Closed-walk bounds for the Γ-matrix Kitaev model on a five-coordinated tetragonal net, K = (3, 3, 2)

Spins 3/2, each with five anticommuting Hermitian matrices Γ that square to 1, sit on an infinite five-coordinated tetragonal net. Its 3D cell has four sites (A1 to A4), and A2(1,1,1) is A2 shifted by (1,1,1) cells. Each cell's ten bonds form three symmetry classes:
class 1, K₁ = 3: A1–A2, A1–A3, A2–A4, A3–A4 (making squares)
class 2, K₂ = 3: A1–A2(1,1,1), A1–A3(0,0,1), A2–A4(−1,0,0), A3–A4(0,1,0) (making squares)
class 3, K₃ = 2: A1–A4, A2–A3 (making dimers)
A site uses a different Γ for each of its bonds in H = Σ K ΓᵢΓⱼ. Bound the ground-state energy per site, e, without assuming a flux sector.

Bounds are rounded outwards (lower ones down, upper ones up), and any percentage after “over” down. Gaps come from the printed bounds.

Kitaev's mapping turns H into free Majorana fermions with conserved bond signs uᵢⱼ = −uⱼᵢ = ±1. For the best signs, e = −⟨|ε|⟩/2, averaged over the eigenvalues ε of Mᵢⱼ = iKuᵢⱼ. Row sums show |ε| ≤ 14. The moments μₙ = ⟨εⁿ⟩ count closed walks, and odd loops cancel against their reverses. Let w₁, w₂, w₃ be the mean product of iu around these loops, from −1 (π flux) to 1:
w₁: A1–A2–A4–A3, one square a cell
w₂: A1–A3(0,0,1)–A4(0,1,1)–A2(1,1,1), one square a cell
w₃: A1–A2–A3–A4, two squares a cell
With ΣK² = 40 at A1,
  μ₂ = 40
  μ₄ = 2860 + 162w₁ + 162w₂ + 144w₃
  μ₆ = 242416 + 28188w₁ + 30132w₂ + 25056w₃
  μ₈ = 22368496 + 3871800w₁ + 4385016w₂ + 3404160w₃ + 1218240v
where −1 ≤ v ≤ 1 averages the 63 further loops a cell that 8 steps can trace.

Cauchy–Schwarz gives e ≥ −√μ₂/2 ≥ −3.1623. An even polynomial that touches t = |ε| from above at 4 and 8 uses more:
  180224 + 19200t² − 192t⁴ + t⁶ − 110592t = (t − 4)²(t − 8)²(176 + 24t + t²) ≥ 0.
Averaging gives 110592⟨|ε|⟩ ≤ 641520 − 2916w₁ − 972w₂ − 2592w₃, which is at most 648000, at w₁ = −1, w₂ = −1 and w₃ = −1. So e ≥ −375/128 > −2.9297.

For a trial sector, take u = 1 along each bond as listed, but −1 on A2–A4, A1–A3(0,0,1), A1(0,0,1)–A2(0,0,1), A1(0,0,1)–A2(1,1,2) and A2(0,0,1)–A3(0,0,1), repeated by (1,1,0), (1,0,1) and (0,1,1). Then w₁ = −1, w₂ = −1 and w₃ = −1, and this sector has μ₄ = 2392 and μ₆ = 159040. Hölder's inequality gives e ≤ −√(μ₂³/μ₄)/2 ≤ −2.5863, and polynomials under |ε| of degree 8, 12 and 32 give −2.7665, −2.8189 and −2.8676. An uncertified band sum is −2.8718.

Any even polynomial above |ε| on [0, 14] bounds e from below once every loop is given its worst flux. A linear program picks one of each degree, and Sturm's theorem checks it. The last two columns describe the uncertified optimum, and like the gap they use the loop relations.
degree | loop types | e ≥ | with loop relations | relative gap to −2.8676 | touches at t | w₁, w₂, w₃
2 | 0 | −3.1623 | −3.1623 | 10% | 6.3 | –
4 | 3 | −3.0823 | −3.0823 | 7.5% | 5.9, 14.0 | −1, −1, −1
6 | 3 | −2.9246 | −2.9246 | 2.0% | 3.4, 8.3 | −1, −1, −1
8 | 15 | −2.9246 | −2.9170 | 1.7% | 3.3, 8.2, 14.0 | −1, −1, −1
10 | 94 | −2.9246 | −2.8932 | 0.89% | 2.7, 7.2, 9.0 | −0.96, −0.96, −0.96
12 | 522 | −2.9246 | −2.8891 | 0.75% | 2.6, 6.7, 8.8, 14.0 | −0.95, −0.95, −0.95
The 14418 loop relations at degree 12 are among the linear inequalities that follow when two loops' signs fix that of a third.

The best lower bound is the table's entry for degree 12 with loop relations, from a separate polynomial that isn't printed. So −2.8891 ≤ e ≤ −2.8676. At degree 12 with the loop relations, w₁ ≥ −0.25 would force e ≥ −2.8672, so over 62% of those squares have π flux; and w₂ ≥ 0.32 would force e ≥ −2.8674, so over 34% of those squares have π flux; and w₃ ≥ −0.15 would force e ≥ −2.8673, so over 57% of those squares have π flux. The 0.0215 between the bounds is too wide for this energy argument to fix the sign of w₂.